N-representability conditions along a potential curve: starting from the π electrons of the radical [CH2]C(=N)C=C

We compare three geometries.
A. The radical C₄H₆N (SMILES [CH2]C(=N)C=C, with its heavy atoms numbered from the left). Bond lengths in Å: C2–N 1.31; C4–C5 1.32.
B. The radical C₄H₆N, with its C2–N bond stretched from 1.31 to 1.75 Å. Bond lengths in Å: C1–C2 1.40; C4–C5 1.32.
C. The radical C₄H₆N, with its C2–N bond stretched from 1.31 to 2.95 Å. Bond lengths in Å: C1–C2 1.40; C4–C5 1.33.

We keep 5 electrons in 5 atom-centred combinations of ROHF/6-31G orbitals of the doublet, and freeze the other 32. They are 1 = p(C1), 2 = p(C2), 3 = p(N), 4 = p(C4), 5 = p(C5).

H = Σ h_pq E_pq + ½ Σ (pq|rs)(E_pq E_rs − δ_qr E_ps), where E_pq = a_p†a_q + b_p†b_q, and a and b annihilate up and down electrons. Our bounds are for this finite model, defined by these rounded integrals, with h_pq = h_qp, (pq|rs) = (qp|rs) = (rs|pq) and all others zero. Repulsion integrals under 2 were replaced by their mean field. All energies are in millihartree. H leaves out the nuclear repulsion and the frozen electrons' energy, which change with the geometry, so only the gaps can be compared between geometries. Each integral is given at A/B/C.
h11 = −1226/−1214/−1175, h22 = −1533/−1471/−1378, h33 = −1441/−1300/−1074, h44 = −1389/−1374/−1341, h55 = −1182/−1175/−1147, h12 = −125/−122/−123, h13 = 7/6/2, h14 = 4/3/3, h15 = 2/2/2, h23 = −140/−60/−6, h24 = −111/−112/−114, h25 = 9/7/6, h34 = 8/7/2, h35 = −9/−5/−1, h45 = −141/−141/−140
(11|11) = 581/596/599, (11|22) = 318/322/321, (11|33) = 206/181/132, (11|44) = 201/202/202, (11|55) = 138/139/138, (22|22) = 651/633/631, (22|33) = 347/278/175, (22|44) = 313/311/311, (22|55) = 202/202/202, (33|33) = 697/689/693, (33|44) = 208/183/133, (33|55) = 180/168/134, (44|44) = 626/629/630, (44|55) = 332/332/332, (55|55) = 611/607/608
(12|12) = 4/5/5, (23|23) = 6/2/0, (24|24) = 3/3/3, (45|45) = 6/6/6
(11|12) = −4/−12/−12, (11|13) = 6/2/0, (11|14) = 0/2/2, (11|15) = 2/5/5, (11|23) = −5/−4/0, (11|24) = −2/−2/−2, (11|45) = −2/−2/−2, (22|12) = −7/−14/−13, (22|13) = 3/0/0, (22|23) = −14/−8/−2, (22|24) = −7/−6/−6, (22|25) = 0/2/2, (22|34) = 2/0/0, (22|45) = −4/−4/−4, (33|12) = −6/−3/0, (33|13) = 10/3/0, (33|23) = −13/−6/−2, (33|24) = −3/−2/0, (33|34) = 4/2/0, (33|35) = 2/0/0, (44|12) = −2/−3/−3, (44|23) = −4/−3/0, (44|24) = −5/−6/−6, (44|34) = 3/0/0, (44|45) = −14/−13/−13, (55|12) = −2/−2/−2, (55|15) = 3/5/5, (55|24) = −2/−3/−3, (55|25) = 0/2/2, (55|35) = 0/−2/0, (55|45) = −12/−12/−12

We want one set of conditions that bounds the energy E of the lowest doublet well at all three geometries. Which are needed where? The variational 2-RDM (two-electron reduced density matrix) lower bound, or bootstrap, is a semidefinite program. Its unknowns are the one- and two-body moments (expectation values), and it minimizes ⟨H⟩ under conditions that the true state meets. The moments that it finds, the minimizer, need not be those of any state. They can be taken real, and averaged over spin rotations. For an open shell, averaging over rotations makes the program smaller but the bound weaker. We start with the sum rules ⟨N⟩ = 5, ⟨E_pq N⟩ = 5⟨E_pq⟩ and ⟨S²⟩ = ¾, and with ⟨O†O⟩ ≥ 0 for every O that removes two electrons (the P condition), adds two (Q) or moves one (G). At each step we try further conditions, going on to larger ones, up to a limit, if none gains much. We shortlist them by their results, and from that list keep the cheapest that lowers the largest gap at least nine tenths as much as the best.

For orbital 1, say, α1 = a1†a1, β1 = b1†b1, α1′ = 1 − α1, n1 = E11, q1 = n1 − 1, S1 is its spin, and s1 projects on single occupation. Numbers are computed in floating point unless they are called proved. Proved bounds are rounded outwards. Unproved energies and gains can be off by 1 in their last digit, as we round them so that they add up. Working uses the printed numbers, an expectation value given without working uses the unrounded moments, and a 0 may be a small number rounded.

The upper bounds come from trial states. Their main configurations are given as the number of electrons in each orbital, with their weights rounded down.
At A, the lowest doublet eigenvector is at −4827.557, with 11111 41.5%, 11120 9.4%, 10211 9.2%, 11102 7.9%, 02111 4.7%, 12011 4.2%.
At B, the lowest doublet eigenvector is at −4640.900, with 11111 46.0%, 11120 9.9%, 11102 9.0%, 20111 8.9%, 02111 7.8%, 20120 2.4%.
At C, the lowest doublet eigenvector is at −4440.191, with 11111 47.5%, 11120 10.5%, 20111 9.4%, 11102 8.9%, 02111 7.8%, 20120 2.6%.

Step 1. P, Q and G leave gaps of 6.453, 3.666 and 1.689.

We look at A. We show a few of the moments, rounded, in units of 10⁻⁴. We mostly pick ones that differ a lot from the trial state's, or that a test below depends on.
moment | meaning | trial state | minimizer
q2q4 | excess electrons in p(C2) times excess electrons in p(C4) | −462 | −597
S1·S2 | spin correlation of p(C1) and p(C2) | −2370 | −2589
S1·S3 | spin correlation of p(C1) and p(N) | 1499 | 1388
S1·S4 | spin correlation of p(C1) and p(C4) | 238 | 501
S2·S4 | spin correlation of p(C2) and p(C4) | −468 | −740
E21 | an electron from p(C1) to p(C2) | 5354 | 5440
E42 | an electron from p(C2) to p(C4) | 2560 | 2706
Against the trial state, the minimizer changes the terms of H that move no electrons by −8.16. Among the others, it saves most on moving an electron from p(C2) to p(C4) (−3.62), then an electron from p(C1) to p(C2) (−2.43).

To find the numbered tests, we scan thousands of simple inequalities at the minimizer, and pick a few that it breaks, favouring short ones with a large estimated gain.

Erdahl's T1 condition is ⟨O†O + OO†⟩ ≥ 0 for any sum O of products of three annihilators. The three-body terms cancel.
(1) This tests the amplitude for moving an electron from p(C1) to p(C4) with the T1 operators u = a1a2a3, v = a2a3a4 and w = a1a3a5, writing (u,v) for ⟨u†v + vu†⟩.
(u,u) = ⟨α1α2α3 + α1′α2′α3′⟩ = ⟨¼ + ¼ q1q2 + ¼ q1q3 + ¼ q2q3 + ⅓ S1·S2 + ⅓ S1·S3 + ⅓ S2·S3⟩ = 100
(v,v) = ⟨α2α3α4 + α2′α3′α4′⟩ = ⟨¼ + ¼ q2q3 + ¼ q2q4 + ¼ q3q4 + ⅓ S2·S3 + ⅓ S2·S4 + ⅓ S3·S4⟩ = 677
(w,w) = ⟨α1α3α5 + α1′α3′α5′⟩ = ⟨¼ + ¼ q1q3 + ¼ q1q5 + ¼ q3q5 + ⅓ S1·S3 + ⅓ S1·S5 + ⅓ S3·S5⟩ = 2448
(u,v) = ⟨−a4†a1 + a4†a1α2 + a4†a1α3⟩ = ⟨−⅙ E41 + ⅙ E41q2 + ⅙ E41q3 − ⅙ E21E42 − ⅙ E31E43⟩ = −411
(u,w) = ⟨a5†a2 − a5†a2α1 − a5†a2α3⟩ = ⟨⅙ E52 − ⅙ E52q1 − ⅙ E52q3 + ⅙ E12E51 + ⅙ E32E53⟩ = −702
(v,w) = ⟨a1†a5†a4a2⟩ = ⟨⅙ E12E54 − ⅙ E52E14⟩ = 1117
For O = 7u + 2v + w, (O,O) = 49(100) + 4(677) + 2448 + 28(−411) + 14(−702) + 4(1117) = −6812, which is impossible. The trial state gives 974.

(2) An odd number of electrons in p(C2), p(C4) and p(C5) leaves a net spin. With Y = q2 + q4 + q5 and T = S2 + S4 + S5, Y + 2Tz is odd, so its square is at least 1, and averaging over rotations gives 3Y² + 4T² ≥ 3.
⟨Y²⟩ = ⟨3 − s2 − s4 − s5 + 2 q2q4 + 2 q2q5 + 2 q4q5⟩ = 30000 − 6632 − 6914 − 7125 + 2(−597) + 2(264) + 2(−2677) = 3309
⟨T²⟩ = ⟨¾ s2 + ¾ s4 + ¾ s5 + 2 S2·S4 + 2 S2·S5 + 2 S4·S5⟩ = ¾(6632) + ¾(6914) + ¾(7125) + 2(−740) + 2(348) + 2(−4933) ≈ 4853
⟨3Y² + 4T² − 3⟩ = 3(3309) + 4(4853) − 30000 = −661, which is impossible. The trial state gives 92.

We look at B.
moment | meaning | trial state | minimizer
S2·S3 | spin correlation of p(C2) and p(N) | −651 | −1128
S3·S4 | spin correlation of p(N) and p(C4) | 99 | 326
E32 | an electron from p(C2) to p(N) | 1905 | 2191
E42 | an electron from p(C2) to p(C4) | 3067 | 3191
E21E42 | electrons from p(C1) to p(C2) and from p(C2) to p(C4) | 2532 | 2823
Against the trial state, the minimizer changes the terms of H that move no electrons by −4.07. Among the others, it saves most on moving an electron from p(C2) to p(N) (−4.32), then an electron from p(C2) to p(C4) (−3.10).

(3) This tests the amplitude for moving an electron from p(C1) to p(C4) with the T1 operators u = a1a2a3, v = a1a2a4 and w = a2a3a4.
(u,u) = ⟨α1α2α3 + α1′α2′α3′⟩ = ⟨¼ + ¼ q1q2 + ¼ q1q3 + ¼ q2q3 + ⅓ S1·S2 + ⅓ S1·S3 + ⅓ S2·S3⟩ = 160
(v,v) = ⟨α1α2α4 + α1′α2′α4′⟩ = ⟨¼ + ¼ q1q2 + ¼ q1q4 + ¼ q2q4 + ⅓ S1·S2 + ⅓ S1·S4 + ⅓ S2·S4⟩ = 119
(w,w) = ⟨α2α3α4 + α2′α3′α4′⟩ = ⟨¼ + ¼ q2q3 + ¼ q2q4 + ¼ q3q4 + ⅓ S2·S3 + ⅓ S2·S4 + ⅓ S3·S4⟩ = 1726
(u,v) = ⟨−a4†a3 + a4†a3α1 + a4†a3α2⟩ = ⟨−⅙ E43 + ⅙ E43q1 + ⅙ E43q2 − ⅙ E13E41 − ⅙ E23E42⟩ = −183
(u,w) = ⟨−a4†a1 + a4†a1α2 + a4†a1α3⟩ = ⟨−⅙ E41 + ⅙ E41q2 + ⅙ E41q3 − ⅙ E21E42 − ⅙ E31E43⟩ = −681
(v,w) = ⟨a3†a1 − a3†a1α2 − a3†a1α4⟩ = ⟨⅙ E31 − ⅙ E31q2 − ⅙ E31q4 + ⅙ E21E32 + ⅙ E41E34⟩ = 415
For O = 3u + v + w, (O,O) = 9(160) + 119 + 1726 + 6(−183) + 6(−681) + 2(415) = −1069, which is impossible. The trial state gives 430.

We look at C.
moment | meaning | trial state | minimizer
s5 | p(C5) singly occupied | 7050 | 7061
S2·S3 | spin correlation of p(C2) and p(N) | −6 | −343
S3·S5 | spin correlation of p(N) and p(C5) | −2 | 184
E42 | an electron from p(C2) to p(C4) | 3163 | 3264
E42E54 | electrons from p(C2) to p(C4) and from p(C4) to p(C5) | 2611 | 2841
Against the trial state, the minimizer changes the terms of H that move no electrons by −2.24. Among the others, it saves most on moving an electron from p(C2) to p(C4) (−2.53).

(4) This tests the amplitude for moving an electron from p(C2) to p(C5) with the T1 operators u = a4a5b5, v = a2a4b5 and w = b2a4a5.
(u,u) = ⟨α4α5β5 + α4′α5′β5′⟩ = ⟨½ − ½ s5 + ½ q4q5⟩ = 144
(v,v) = ⟨α2α4β5 + α2′α4′β5′⟩ = ⟨¼ + ¼ q2q4 + ¼ q2q5 + ¼ q4q5 + ⅓ S2·S4 − ⅓ S2·S5 − ⅓ S4·S5⟩ = 2782
(w,w) = ⟨β2α4α5 + β2′α4′α5′⟩ = ⟨¼ + ¼ q2q4 + ¼ q2q5 + ¼ q4q5 − ⅓ S2·S4 − ⅓ S2·S5 + ⅓ S4·S5⟩ = 254
(u,v) = ⟨a5†a2 − a5†a2α4 − a5†a2β5⟩ = ⟨⅓ E52 − ½ E52n5 − ⅙ E52q4 + ⅙ E42E54⟩ = 637
(u,w) = ⟨−b5†b2 + b5†b2α4 + b5†b2α5⟩ = ⟨−⅙ E52 + ½ E52n5 + ⅓ E52q4 + ⅙ E42E54⟩ = 134
(v,w) = ⟨−a2†b5†b2a5⟩ = ⟨⅔ S2·S5⟩ = 363
For O = 5u − v − w, (O,O) = 25(144) + 2782 + 254 − 10(637) − 10(134) + 2(363) = −348, which is impossible. The trial state gives 179. Mixing in 348/527 ≈ 66% of the trial state would repair it, so alone it can close at most that much of the gap.

T2 is like T1, but for products of a creator followed by two annihilators. T2′ extends T2 by letting each of its two squares add its own single annihilators, on any of the same orbitals, to O. Braces limit O to some orbitals. Three sets in braces give the orbitals for each of O's three factors.
A condition's cost is its number of Lagrange multipliers: one for an equation or inequality, and r(r + 1)/2 for each spin block with r rows, which makes 1000 for P, Q and G. Its gain is the rise in the bound when we add it and solve again.
To search for good orbitals for a type of condition, we estimate the gains of many choices at one geometry, solve with up to three of the most promising, and list the best at that geometry. Other candidates may just take the orbitals of a numbered test. In all we solve with 20 conditions, and list 13.
condition | cost | gain at A | gain at B | gain at C | largest gap
(2) alone | 1 | 0.175 | 0.183 | 0.029 | 6.278
(4) alone | 1 | 0.000 | 0.080 | 0.200 | 6.453
(1) with any coefficients | 6 | 1.485 | 0.436 | 0.006 | 4.968
(3) with any coefficients | 6 | 1.363 | 0.421 | 0.008 | 5.090
(2) for every choice of orbitals | 10 | 0.175 | 0.183 | 0.031 | 6.278
T1 on {2,4,5} | 37 | 0.254 | 0.388 | 0.442 | 6.199
T1 on {3}{1,4}{2,5} | 46 | 1.485 | 0.611 | 0.011 | 4.968
(3) for every choice of orbitals | 60 | 0.811 | 0.427 | 0.040 | 5.642
T2′ on {1,2} | 81 | 0.000 | 0.000 | 0.000 | 6.453
T2′ on {4,5}†{3}{3,4,5} | 146 | 0.066 | 0.027 | 0.001 | 6.387
T1 on {1,3}{2,5}{1,3,4} | 157 | 3.374 | 1.787 | 0.693 | 3.079
T2 on {1,3}†{5}{1,2,3,4} | 172 | 1.381 | 0.582 | 0.009 | 5.072
T2′ on {1,2,3}†{1,3}{1,3} | 177 | 0.084 | 0.020 | 0.006 | 6.369
We keep T1 on {1,3}{2,5}{1,3,4}, and the gaps become 3.079, 1.879 and 0.996.

Step 2. The largest gap is at A.
moment | meaning | trial state | minimizer
S2·S4 | spin correlation of p(C2) and p(C4) | −468 | −691
S2·S5 | spin correlation of p(C2) and p(C5) | 259 | 415
S3·S4 | spin correlation of p(N) and p(C4) | 259 | 362
E42 | an electron from p(C2) to p(C4) | 2560 | 2718
E43 | an electron from p(N) to p(C4) | −310 | −460

We can ask that a few orbitals have a positive reduced density matrix, with only the electron numbers and spins that the other orbitals can complete. Its higher moments are new unknowns, shared with any other condition on those orbitals.
We solve with 13 conditions, and list 5.
condition | cost | gain at A | gain at B | gain at C | largest gap
density matrix of {1,3} | 15 | 0.001 | 0.000 | 0.009 | 3.078
T2 on {2,5}†{1,2}{1,4} | 126 | 0.000 | 0.000 | 0.199 | 3.079
T1 on {1,3,4}{1,3,4}{2,3,4} | 163 | 0.772 | 0.217 | 0.174 | 2.307
T2 on {2,3,4,5}†{4}{2,5} | 172 | 0.017 | 0.047 | 0.083 | 3.062
T2 on {2,5}†{1,4}{2,5} | 172 | 0.000 | 0.138 | 0.287 | 3.079
We keep T1 on {1,3,4}{1,3,4}{2,3,4}, and the gaps become 2.307, 1.662 and 0.822.

Step 3. The largest gap is at A.
moment | meaning | trial state | minimizer
S2·S4 | spin correlation of p(C2) and p(C4) | −468 | −716
S2·S5 | spin correlation of p(C2) and p(C5) | 259 | 460
S3·S4 | spin correlation of p(N) and p(C4) | 259 | 374
E42 | an electron from p(C2) to p(C4) | 2560 | 2717
E43 | an electron from p(N) to p(C4) | −310 | −391

Doublet or quartet limits O to that spin.
We solve with 19 conditions, and list 10.
condition | cost | gain at A | gain at B | gain at C | largest gap
T2′ on {1,2} | 81 | 0.000 | 0.000 | 0.000 | 2.307
T2′ on {2}†{1,4}{2,5} | 146 | 0.000 | 0.000 | 0.057 | 2.307
T1 on {2,4,5}{3,4,5}{3,4,5} | 163 | 0.271 | 0.124 | 0.055 | 2.036
quartet T2 on {2,3,5}†{2,4,5}{3,4,5} | 171 | 0.179 | 0.118 | 0.072 | 2.128
T2′ on {2,4,5}†{4,5}{4,5} | 177 | 0.004 | 0.007 | 0.000 | 2.303
T1 on {2,3,4,5} | 220 | 0.381 | 0.235 | 0.134 | 1.926
density matrices of {1,2,3}, {1,2,4}, {1,2,5} and {2,4,5} | 412 | 0.359 | 0.471 | 0.744 | 1.948
all of T1 | 875 | 1.317 | 1.173 | 0.791 | 0.990
T2 on {1,2,3,4,5}†{2,4}{2,4,5} | 940 | 0.254 | 0.369 | 0.474 | 2.053
T2′ on {3,4,5}†{2,4}{2,3,4,5} | 1110 | 0.350 | 0.420 | 0.340 | 1.957
We keep all of T1, and the gaps become 0.990, 0.489 and 0.031.

Step 4. The largest gap is at A.
moment | meaning | trial state | minimizer
S2·S4 | spin correlation of p(C2) and p(C4) | −468 | −610
S2·S5 | spin correlation of p(C2) and p(C5) | 259 | 369
S3·S4 | spin correlation of p(N) and p(C4) | 259 | 282
E31 | an electron from p(C1) to p(N) | 207 | 202
E42 | an electron from p(C2) to p(C4) | 2560 | 2628

We solve with 11 conditions, and list 5.
condition | cost | gain at A | gain at B | gain at C | largest gap
T2′ on {1,2,3} | 606 | 0.000 | 0.000 | 0.000 | 0.990
density matrix of {1,2,3,4} | 750 | 0.811 | 0.363 | 0.024 | 0.179
T2′ on {1,3,4,5}†{2,3}{2,3,5} | 981 | 0.188 | 0.000 | 0.000 | 0.802
T2′ on {1,2,4,5}†{3}{1,2,4,5} | 1039 | 0.000 | 0.067 | 0.007 | 0.990
quartet T2 | 1275 | 0.454 | 0.236 | 0.011 | 0.536
We keep the density matrix of {1,2,3,4}, and the gaps become 0.179, 0.126 and 0.007.

The non-parallelity error, the largest gap less the smallest, has gone from 4.764 to 0.172. For comparison, P, Q and G would leave 0.990, 0.489 and 0.031 with all of T1 at a cost of 875, or 0.085, 0.051 and 0.001 with all of T2′ at a cost of 10455.

For the member of the multiplet with Sz = S, which S₊ annihilates, instead of the average over rotations, P, Q and G alone would cost 2795 and leave an energy gap of 1.916 at A, 1.892 at B and 1.621 at C.

For the conditions that we kept, the Lagrange multipliers write H as a constant plus terms with nonnegative expectation values (a sum-of-squares certificate, too long to print). Rounding them and the trial states, checking in exact arithmetic and rounding the result outwards proves −4827.737 ≤ E(A) ≤ −4827.557, −4641.026 ≤ E(B) ≤ −4640.899 and −4440.199 ≤ E(C) ≤ −4440.190.
Evaluating the certificate in the trial state shows where the remaining gap at A is, rounded so as to add up: 0.015 in P, 0.003 in Q, 0.071 in G, 0.080 in all of T1 and 0.010 in the density matrix of {1,2,3,4}. The other conditions have under 0.001 each.